Entropy of a five-state model with exclusions up to second neighbours on the square lattice

Each site of the infinite square lattice is in one of the states a, b, c, d, e. Horizontal, vertical and diagonal neighbours may not form the pairs ae, be, cc or dd, in either order. All allowed configurations have weight 1. Bound κ = lim Z^(1/N), where Z sums these weights on a rectangle of N sites with free boundaries. The entropy per site is ln κ.

Bounds are rounded outwards (lower ones down, upper ones up), and the gaps between them come from the printed numbers.

Let λₙ and μₙ be the growth factors of Z per row on an open strip and on a cylinder, with rows of n sites. Building Z column by column instead uses a matrix S that is symmetric, because the weights are mirror symmetric. Rayleigh's principle for S, with half of a strip as trial vector, gives κ^(n−m) ≥ λₙ/λₘ for odd m < n, and tr Sⁿ gives κⁿ ≤ μₙ for even n (Calkin–Wilf).

Each growth factor is the top eigenvalue of a transfer matrix T. Rows equivalent under spatial symmetry, exchanging c with d or exchanging a with b form one class, as do those joined by a slash, which continue alike. Entry (i, j) sums the weights of all rows of class j that can follow one of class i. Rows that are forbidden, or that nothing can follow, are left out.

Strip of 1, on a, c, e: T = [2 2 0; 2 1 1; 0 2 1] has the characteristic factor x³ − 4x² − x + 6, so λ₁ ≈ 3.8558.
Strip of 2, on aa/ab, ac, cd, ce, ee: T = [4 8 2 0 0; 4 4 0 0 0; 4 0 0 0 1; 0 0 0 2 1; 0 0 2 4 1] maps (84, 55, 34, 1, 8) to (844, 556, 344, 10, 80), so 10 ≤ λ₂ ≤ 344/34. Numerically, λ₂ ≈ 10.078. Closing it changes nothing, so μ₂ = λ₂.
Strip of 3, on aaa/aab/aba, aac/abc, aca/acb/cac, acd, ace, cad, cdc, cde, cec/ece, ced, cee, eee: T = [8 16 12 8 0 4 2 0 0 0 0 0; 8 12 6 2 0 2 0 0 0 0 0 0; 8 8 6 0 0 0 0 0 0 0 0 0; 8 4 0 0 0 0 0 0 0 0 0 0; 0 0 0 0 2 0 0 0 0 0 0 0; 8 8 0 0 0 2 0 0 0 0 0 0; 8 0 0 0 0 0 0 0 0 0 0 1; 0 0 0 0 0 0 0 0 0 0 1 1; 0 0 0 0 0 0 0 0 2 0 2 1; 0 0 0 0 0 0 0 0 0 1 2 1; 0 0 0 0 0 0 0 1 2 1 3 1; 0 0 0 0 0 0 2 4 4 2 4 1], so λ₃ ≈ 30.758.
Cylinder of 3, on aaa/aab, aac/abc, acd, cde, cee, eee: T = [8 24 12 0 0 0; 8 12 0 0 0 0; 8 0 0 0 0 0; 0 0 0 0 0 1; 0 0 0 0 3 1; 0 0 0 6 6 1] has the characteristic factor x³ − 20x² − 192x + 1152, so μ₃ ≈ 25.723.
Cylinder of 4, on aaaa/aaab/aabb/abab, aaac/aabc/abac, aacd/abcd, acac/acbc, acad/acbd, acdc, acec, aced, cdcd, cdce, cdee, cece, cede, ceee, eeee: T = [16 64 32 16 16 16 0 0 2 0 0 0 0 0 0; 16 40 8 8 4 2 0 0 0 0 0 0 0 0 0; 16 16 4 0 0 0 0 0 0 0 0 0 0 0 0; 16 32 0 8 0 0 0 0 0 0 0 0 0 0 0; 16 16 0 0 4 0 0 0 0 0 0 0 0 0 0; 16 8 0 0 0 0 0 0 0 0 0 0 0 0 0; 0 0 0 0 0 0 2 0 0 0 0 0 0 0 0; 0 0 0 0 0 0 0 2 0 0 0 0 0 0 0; 16 0 0 0 0 0 0 0 0 0 0 0 0 0 1; 0 0 0 0 0 0 0 0 0 0 0 0 0 1 1; 0 0 0 0 0 0 0 0 0 0 1 0 0 2 1; 0 0 0 0 0 0 0 0 0 0 0 2 0 4 1; 0 0 0 0 0 0 0 0 0 0 0 0 1 2 1; 0 0 0 0 0 0 0 0 0 1 2 2 1 5 1; 0 0 0 0 0 0 0 0 2 8 8 4 4 8 1], so μ₄ ≈ 81.335.

Each eigenvalue lies between a Rayleigh quotient and the largest ratio (Tv)ᵢ/vᵢ of a positive vector (Collatz–Wielandt), and what follows uses those enclosures unrounded, or the exact values. The table takes the best m, and gives the least gap so far in ln κ over the entropy, Δ ≈ 1.10 per site. The time at n = 5 includes finding μ₅.
n | m | κ ≥ | κ ≤ | gap/Δ | time
2 | 1 | 2.6136 | 3.1746 | 18% | <0.01 s
3 | 1 | 2.8243 | – | 11% | <0.01 s
4 | 3 | 2.9702 | 3.0031 | 1.0% | 0.02 s
5 | 3 | 2.9850 | – | 0.55% | 0.06 s
6 | 5 | 2.9893 | 2.9932 | 0.12% | 0.6 s
7 | 5 | 2.9912 | – | 0.061% | 0.5 s
8 | 7 | 2.99176 | 2.99224 | 0.015% | 19 s

Parity matters here: λ₃/λ₂ = 3.052 exceeds κ and μ₃^(1/3) = 2.952 is below κ. The trial vector may also weight the states a, b, c, d, e along each side of the strip: (3, 3, 2, 2, 0) lifts √(λ₃/λ₁) from 2.8243 to 2.9888, and (4, 7, 3, 3, 0) lifts √(λ₅/λ₃) from 2.98505 to 2.99193.

Altogether 2.99193 ≤ κ ≤ 2.99224, so 1.09591 ≤ ln κ ≤ 1.09603.